Temple and Schur bounds for Mn₄ as a butterfly

Sites 1, 2, 4 are Mn²⁺ (s = 5/2); site 3 is Mn³⁺ (s = 2). H = Σ J Sᵢ·Sⱼ over 5 bonds (model values, cm⁻¹):
J = 6 on 1–3
J = 4 on 2–3
J = 2 on 1–4
J = 1 on 1–2, 2–4
Bound E(S), the lowest energy of total spin S, and find the ground state's spin.

Bounds are rounded outwards (lower ones down, upper ones up), and the squared elements w and the terms of Schur's sum are rounded up. Errors and differences come from the printed numbers.

With S(…) summing spins, H is H₀ = S₁·S₂ + 4 S(1,2)·S₃ + S(1,2,3)·S₄ plus V = 2 S₁·S₃ + S₁·S₄ − S₃·S₄. If S(1,2) and S(1,2,3) have spins a and b, H₀ has Kambe's levels ε = −1.5 a(a+1) + 1.5 b(b+1) + 0.5 S(S+1) − 25.125. Piece by piece,
  S₁·S(3,4) ≥ −(5/2)×(9/2 + 1) = −13.75
  S₁·S₃ ≥ −2×(5/2 + 1) = −7
  −S₃·S₄ ≥ −2×(5/2) = −5
Pairs in several pieces get their full J: 2×1 = 2 on 1–3. So V ≥ −13.75 − 7 − 5 = −25.75.

By Weyl, a sector's nth level is at least its nth ε − 25.75; ρ is this bound for n = 2. Its first Kambe state has ⟨H⟩ = η ≥ E, where each bond of V adds J × projection factors × the dot product of the groups it joins. V's squared elements w to other states follow from 6j symbols, and only nonzero ones are listed. Temple gives E ≥ η − Σw/(ρ − η) if η < ρ. The Schur complement gives E ≥ L if L < ρ and Σ w/(ε − 25.75 − L) ≤ η − L.

S = 1/2, 10 multiplets: (a, b) = (5, 3) at ε = −51.75, (4, 2) at −45.75, (4, 3) at −36.75, (3, 2) at −33.75, …
  η = −51.75 + 2×(1/2)×(−12) + 1×(3/4)×(−10) − 1×(−1/2)×(−10) = −76.25, and ρ = −71.5.
  To (4, 2) at −45.75: w < 0.6366
  To (4, 3) at −36.75: w = (6×2 − 5×1)²×11/216 < 2.496
  Temple: E ≥ −76.25 − 3.1326/4.75 ≥ −76.910.
  Schur: L = −76.554 works, as 0.6366/5.054 + 2.496/14.054 ≤ 0.126 + 0.1777 = 0.3037 ≤ 0.304.

S = 3/2, 17 multiplets: (a, b) = (5, 3) at ε = −50.25, (4, 2) at −44.25, (3, 1) at −38.25, (5, 4) at −38.25, …
  η = −50.25 + 2×(1/2)×(−12) + 1×(3/4)×(−17/2) − 1×(−1/2)×(−17/2) = −72.875, and ρ = −70.
  To (4, 2) at −44.25: w < 2.329
  To (5, 4) at −38.25: w = (1 + 2×1)²×45/64 < 6.329
  To (4, 3) at −35.25: w = (24×2 − 17×1)²×11/3456 < 3.059
  To (4, 4) at −23.25: w < 0.005581
  Temple: E ≥ −72.875 − 11.722581/2.875 ≥ −76.953, worse than Weyl's −76.
  Schur: L = −74.268 works, as 2.329/4.268 + 6.329/10.268 + 3.059/13.268 + 0.005581/25.268 ≤ 0.5457 + 0.6164 + 0.2306 + 0.0003 = 1.393 ≤ 1.393.

S = 5/2, 21 multiplets: (a, b) = (5, 3) at ε = −47.75, (4, 2) at −41.75, (3, 1) at −35.75, (5, 4) at −35.75, …
  η = −47.75 + 2×(1/2)×(−12) + 1×(3/4)×(−6) − 1×(−1/2)×(−6) = −67.25, and ρ = −67.5.
  To (4, 2) at −41.75: w < 4.42
  To (5, 4) at −35.75: w = (1 + 2×1)²×5/3 = 15
  To (4, 3) at −32.75: w = (2×2 − 1)²×11/24 = 4.125
  To (4, 4) at −20.75: w < 0.01323
  Temple fails, as η ≥ ρ.
  Schur: L = −70.64 works, as 4.42/3.14 + 15/9.14 + 4.125/12.14 + 0.01323/24.14 ≤ 1.4077 + 1.6412 + 0.3398 + 0.0006 = 3.3893 ≤ 3.39.

Diagonalization certifies −76.427463 ≤ E(1/2) ≤ −76.427462. Errors from that upper end, relative to η − E ≈ −76.25 + 76.427462 = 0.177462, with Schur and Ritz keeping the lowest Kambe states exactly:
  Weyl: ≥ −77.5 (604%)
  Temple: ≥ −76.910 (272%)
  1 state: ≥ −76.554 (71%), ≤ −76.25 (100%)
  2 states: ≥ −76.528 (57%), ≤ −76.313 (64%)
  3 states: ≥ −76.4291 (0.92%), ≤ −76.4256 (1.0%)
  6 states: ≥ −76.427465 (<0.01%), ≤ −76.427458 (<0.01%)
Second-order perturbation theory, −76.25 − 0.6366/6 − 2.496/15 ≈ −76.523, is too low by 54% of η − E.

For other spins Weyl gives E(7/2) ≥ −70 from (5, 3), E(9/2) ≥ −65.5 from (5, 3), E(11/2) ≥ −60 from (5, 3), and no less for the rest. So S = 1/2 is lowest, by between −74.268 + 76.427462 = 2.159462 and −72.875 + 76.427463 = 3.552463 cm⁻¹.